SU(2) electrons at fillings 1/2, 2/3 and 3/2 of graphene's N = 2 Landau level, with softened Coulomb repulsion

Electrons with two degenerate flavours on the infinite plane are confined to graphene's N = 2 Landau level, with ν particles per flux quantum. Lengths are in magnetic lengths ℓ, and energies in e²/ℓ. The Coulomb law is softened over a length 0.4. The pair potential is v(r) = 1/√(r² + 0.16), with transform v̂(k) = 2π exp(−0.4k)/k. The level's form factor is F = 1 − (3/4)x + (1/16)x², with x = k². We bound ε, the least interaction energy per particle less the uniform mean field, over all flavour states, in this projected model.

Bounds are rounded outwards: lower ones and their terms down, and upper ones (the trial states' energies) up. Gaps and percentages come from the printed numbers.

The guiding centres Rⱼ have a structure factor s = ⟨|Σⱼ exp(ik·Rⱼ)|²⟩/N ≥ 0, averaged over angles and without the mean density's peak. Write x = k² and [f] = ∫s f exp(−x/2) dx. A particle has on average aₘ = 2ν − 2(−1)ᵐ + [Lₘ] ≥ 0 partners of relative angular momentum m, with Laguerre's Lₘ(x). Swapping a pair's flavours gives −(−1)ᵐ, so the SU(2) generators' structure factor, also nonnegative, has moments [Lₘ]′ = 3 − (3/2)aₘ for even m and −3 + (1/2)aₘ for odd m. Pairs of holes can't be negative in number either, so aₘ ≥ 12 − 12/ν for odd m and 4 − 4/ν for even m. With U = (1 − (3/4)x + (1/16)x²)² v̂/(4π), ε = ε₀ + [U]/2, where ε₀ = −½∫U exp(−x/2) dx = −0.279834, rounded down. Since s ≥ 0, any W ≤ U has [W] ≤ [U], and any Y ≥ 0 has [Y] ≥ 0. A certificate is a W whose moment the constraints bound from below. Interval arithmetic proves each inequality for all x > 0.

ν = 1/2.
W = 0.012612L₀ − 0.0000005L₁ + 0.0084285L₂ + 0.0066995L₃ + 0.0025355L₄ − 0.0000005L₅ − 0.0000015L₆ + 0.0000895L₇ = 0.0303625 − 0.047712x + 0.045592x²/2 − 0.019939x³/6 + 0.005643x⁴/24 − 0.00187x⁵/120 + 0.000625x⁶/720 − 0.0000895x⁷/5040 ≤ U
Y = 0.000002L₀ − 0.000001L₁ + 0.000001L₂ − 0.000001L₃ + 0.000001L₄ − 0.000001L₅ + 0.000001L₆ − 0.000001L₇ = 0.000001 + 0.000004x − 0.000012x²/2 + 0.000022x³/6 − 0.000024x⁴/24 + 0.000016x⁵/120 − 0.000006x⁶/720 + 0.000001x⁷/5040 ≥ 0

x | 0.5 | 1 | 1.5 | 2 | 5 | 9 | 15 | 21.4
U | 0.2187 | 0.0327 | 0.0001 | 0.0126 | 0.1289 | 0.0237 | 0.3986 | 3.129
W | 0.0118 | 0.0023 | −0.00005 | 0.0029 | 0.0567 | 0.0237 | 0.1513 | 3.127
Y | 2×10⁻⁶ | 2×10⁻⁶ | 2×10⁻⁶ | 2×10⁻⁶ | 6×10⁻⁶ | 0.0001 | 0.0007 | 0.0294

So [W] − [Y]′ = 0.033546 − 0.060725ν + 0.012615a₀ + 0.00843a₂ + 0.0067a₃ + 0.002537a₄ + 0.00009a₇, and ε ≥ −0.27984 + 0.00159 = −0.27825.

ν = 2/3. No short certificate was found that gains much.

ν = 3/2. Use the same certificate.

So [W] − [Y]′ ≥ 0.00106 + 0.012615(a₀ − 4/3) + 0.00843(a₂ − 4/3) + 0.0067(a₃ − 4) + 0.002537(a₄ − 4/3) + 0.00009(a₇ − 4), and ε ≥ −0.27984 + 0.00053 = −0.27931.

Upper bounds come from Hartree–Fock states with full flavours and one partly filled. Uniform occupation f of a flavour gives its particles fε₀.

State | ν = 1/2 | ν = 2/3 | ν = 3/2
uniform occupation | −0.1399 | −0.1865 | −0.2331
stripes | −0.2465 (period 5.6) | −0.2550 (period 5.6) | −0.2687 (period 5.6)
triangular Wigner crystal | −0.2358 | −0.2559 (of holes) | −0.2651
triangular crystal of 2-particle bubbles | −0.2466 | −0.2612 (of holes) | −0.2687
triangular crystal of 3-particle bubbles | −0.2474 | −0.2515 (of holes) | −0.2690
triangular crystal of 4-particle bubbles | −0.2410 | −0.2365 (of holes) | −0.2669

Optimized lower bounds follow, first from the pair constraints up to a given m, and last with one group of them left out.

Constraints | ν = 1/2 | ν = 2/3 | ν = 3/2 | Time
s ≥ 0 alone | −0.2799 | −0.2799 | −0.2799 | –
m ≤ 1 | −0.2799 | −0.2799 | −0.2799 | 0.05 s
m ≤ 3 | −0.2795 | −0.2799 | −0.2798 | 0.1 s
m ≤ 5 | −0.2786 | −0.2799 | −0.2795 | 0.1 s
m ≤ 7 | −0.2783 | −0.2799 | −0.2793 | 0.2 s
m ≤ 11 | −0.2782 | −0.2799 | −0.2793 | 0.2 s
m ≤ 15 | −0.2781 | −0.2799 | −0.2793 | 0.3 s
m ≤ 19 | −0.2781 | −0.2799 | −0.2793 | 0.4 s
m ≤ 19 without aₘ ≥ 0 | −0.2799 | −0.2799 | −0.2793 | –
m ≤ 19 without the flavour channel | −0.2782 | −0.2799 | −0.2793 | –
m ≤ 19 without hole pairs | – | – | −0.2799 | –

With gaps relative to the best trial energy:
At ν = 1/2, −0.2781 ≤ ε ≤ −0.2474 (12%); at maximal polarization, the pair constraints of the one partly filled flavour give ε ≥ −0.2774.
At ν = 2/3, −0.2799 ≤ ε ≤ −0.2612 (7.2%); at maximal polarization, the pair constraints of the one partly filled flavour give ε ≥ −0.2740.
At ν = 3/2, −0.2793 ≤ ε ≤ −0.2690 (3.8%); at maximal polarization, the pair constraints of the one partly filled flavour give ε ≥ −0.2791.

The first amplitudes at the relaxations' optima are uncertified, and 0 means under 0.0005. They're left out for ν = 2/3.

m | 0 | 1 | 2 | 3 | 4 | 5 | 6 | 7
pseudopotential Vₘ | 0.474 | 0.380 | 0.352 | 0.314 | 0.274 | 0.240 | 0.216 | 0.198
ν = 1/2: aₘ with pair constraints | 0 | 1.89 | 0 | 0 | 0 | 1.46 | 4.14 | 0
in the best trial state | 0 | 1.71 | 0 | 1.52 | 0 | 1.71 | 0 | 2.18
ν = 3/2: aₘ with pair constraints | 1.33 | 4.63 | 1.33 | 4.00 | 1.33 | 4.49 | 2.71 | 4.00